Sturm sequences for a spin 5/2 with anisotropy in a tilted field

A spin 5/2 has H = D(Sᶻ)² + bSᶻ − 2hSˣ. Enclose the two lowest levels E₀ and E₁ for
  (a) D = 2, b = −1, h = 1
  (b) D = −1, b = −6, h = 1
  (c) D = −2, b = −1, h = 1
  (d) D = −2, b = 4, h = 1

Bounds are rounded outwards (lower ones down, upper ones up), and square roots are rounded up. Percentages come from the rounded numbers as printed, and are rounded up.

(a) In the states with Sᶻ = k − 5/2, for k = 0 to 5, H is tridiagonal, and the squared element from k to k + 1 is cₖ = h²(k + 1)(5 − k). The diagonal is d = (15, 6, 1, 0, 3, 10), and c = (5, 8, 9, 8, 5). With √c ≤ (2.3, 2.9, 3, 2.9, 2.3), Gershgorin gives E₀ ≥ −5.9. Gaussian elimination writes H − E as a sum of squares, weighted by the pivots q₀ = d₀ − E and qₖ₊₁ = dₖ₊₁ − E − cₖ/qₖ. By Sylvester's law of inertia, as many are negative as there are levels below E. They are exact fractions, shown rounded:
E | pivots (rounded) | levels below E
−3.7 | 18.70, 9.43, 3.85, 1.36, 0.83, 7.70 | 0
−3.6 | 18.60, 9.33, 3.74, 1.20, −0.09, 67.41 | 1
0.8 | 14.20, 4.85, −1.45, 5.41, 0.72, 2.26 | 1
0.9 | 14.10, 4.75, −1.59, 4.78, 0.42, −2.67 | 2
So −3.7 < E₀ < −3.6 and 0.8 < E₁ < 0.9. E₁ − E₀ is 4.5 to within 2.3%.

(b) The diagonal is d = (8.75, 6.75, 2.75, −3.25, −11.25, −21.25), and c = (5, 8, 9, 8, 5). With √c ≤ (2.3, 2.9, 3, 2.9, 2.3), Gershgorin gives E₀ ≥ −23.55.
E | pivots (rounded) | levels below E
−21.8 | 30.55, 28.39, 24.27, 18.18, 10.11, 0.06 | 0
−21.7 | 30.45, 28.29, 24.17, 18.08, 10.01, −0.05 | 1
−11.8 | 20.55, 18.31, 14.11, 7.91, −0.46, 1.39 | 1
−11.7 | 20.45, 18.21, 14.01, 7.81, −0.57, −0.85 | 2
So −21.8 < E₀ < −21.7 and −11.8 < E₁ < −11.7. E₁ − E₀ is 10 to within 1.0%.

(c) The diagonal is d = (−10, −3, 0, −1, −6, −15), and c = (5, 8, 9, 8, 5). With √c ≤ (2.3, 2.9, 3, 2.9, 2.3), Gershgorin gives E₀ ≥ −17.3.
E | pivots (rounded) | levels below E
−15.6 | 5.60, 11.71, 14.92, 14.00, 9.03, 0.05 | 0
−15.5 | 5.50, 11.59, 14.81, 13.89, 8.92, −0.06 | 1
−10.8 | 0.80, 1.55, 5.64, 8.20, 3.82, −5.51 | 1
−10.7 | 0.70, 0.56, −3.66, 12.16, 4.04, −5.54 | 2
So −15.6 < E₀ < −15.5 and −10.8 < E₁ < −10.7. E₁ − E₀ is 4.8 to within 2.1%.

(d) The diagonal is d = (−22.5, −10.5, −2.5, 1.5, 1.5, −2.5), and c = (5, 8, 9, 8, 5). With √c ≤ (2.3, 2.9, 3, 2.9, 2.3), Gershgorin gives E₀ ≥ −24.8.
E | pivots (rounded) | levels below E
−23 | 0.50, 2.50, 17.30, 23.98, 24.17, 20.29 | 0
−22.9 | 0.40, −0.10, 100.40, 24.31, 24.07, 20.19 | 1
−11.1 | −11.40, 1.04, 0.90, 2.57, 9.49, 8.07 | 1
−11 | −11.50, 0.93, −0.06, 167.30, 12.45, 8.10 | 2
So −23 < E₀ < −22.9 and −11.1 < E₁ < −11. E₁ − E₀ is 11.9 to within 0.9%.